Temple and Schur bounds for V₄ as a cubane

All 4 sites are V⁴⁺ (s = 1/2). H = Σ J Sᵢ·Sⱼ over 6 bonds (model values, cm⁻¹):
J = 250 on 2–3
J = 200 on 1–3, 1–4, 2–4
J = 180 on 1–2
J = 170 on 3–4
Bound E(S), the lowest energy of total spin S, and find the ground state's spin.

Bounds are rounded outwards (lower ones down, upper ones up), and the terms of Schur's sum are rounded up. Errors and differences come from the printed numbers.

With S(…) summing spins, H is H₀ = 250 S₂·S₃ + 180 S₁·S(2,3) + 200 S(1,2,3)·S₄ plus V = 20 S₁·S₃ − 30 S₃·S₄. If S(2,3) and S(1,2,3) have spins a and b, H₀ has Kambe's levels ε = 35 a(a+1) − 10 b(b+1) + 100 S(S+1) − 330. Piece by piece,
  20 S₁·S₃ ≥ −20×(1/2)×(1/2 + 1) = −15
  −30 S₃·S₄ ≥ −30×(1/2)×(1/2) = −7.5
So V ≥ −15 − 7.5 = −22.5.

By Weyl, a sector's nth level is at least its nth ε − 22.5; ρ is this bound for n = 2. Its first Kambe state has ⟨H⟩ = η ≥ E, where each bond of V adds J × projection factors × the dot product of the groups it joins. V's squared elements w to other states follow from 6j symbols, and only nonzero ones are listed. Temple gives E ≥ η − Σw/(ρ − η) if η < ρ. The Schur complement gives E ≥ L if L < ρ and Σ w/(ε − 22.5 − L) ≤ η − L.

S = 1, 3 multiplets: (a, b) = (0, 1/2) at ε = −137.5, (1, 3/2) at −97.5, (1, 1/2) at −67.5.
  η = −137.5 + 0 + 0 = −137.5, and ρ = −120.
  To (1, 3/2) at −97.5: w = 30²×1/6 = 150
  To (1, 1/2) at −67.5: w = (3×20 − 30)²×1/48 = 18.75
  Temple: E ≥ −137.5 − 168.75/17.5 ≥ −147.15.
  Schur: L = −144.08 works, as 150/24.08 + 18.75/54.08 ≤ 6.23 + 0.347 = 6.577 ≤ 6.58.

S = 0, 2 multiplets: (a, b) = (0, 1/2) at ε = −337.5, (1, 1/2) at −267.5.
  η = −337.5 + 0 + 0 = −337.5, and ρ = −290.
  To (1, 1/2) at −267.5: w = (20 + 30)²×3/16 = 468.75
  Temple: E ≥ −337.5 − 468.75/47.5 ≥ −347.37.
  Schur: L = −345.89 works, as 468.75/55.89 ≤ 8.388 ≤ 8.39.

Diagonalization certifies −140.557 ≤ E(1) ≤ −140.556. Errors from that upper end, relative to η − E ≈ −137.5 + 140.556 = 3.056, with Schur and Ritz keeping the lowest Kambe states exactly:
  Weyl: ≥ −160 (636%)
  Temple: ≥ −147.15 (216%)
  1 state: ≥ −144.08 (115%), ≤ −137.5 (100%)
  2 states: ≥ −140.640 (2.7%), ≤ −139.99 (19%)
Second-order perturbation theory, −137.5 − 150/40 − 18.75/70 ≈ −141.52, is too low by 32% of η − E.

For other spins Weyl gives E(2) ≥ 280 from (1, 3/2). So S = 0 is lowest, by between −140.557 + 337.5 = 196.943 and −140.556 + 345.89 = 205.334 cm⁻¹.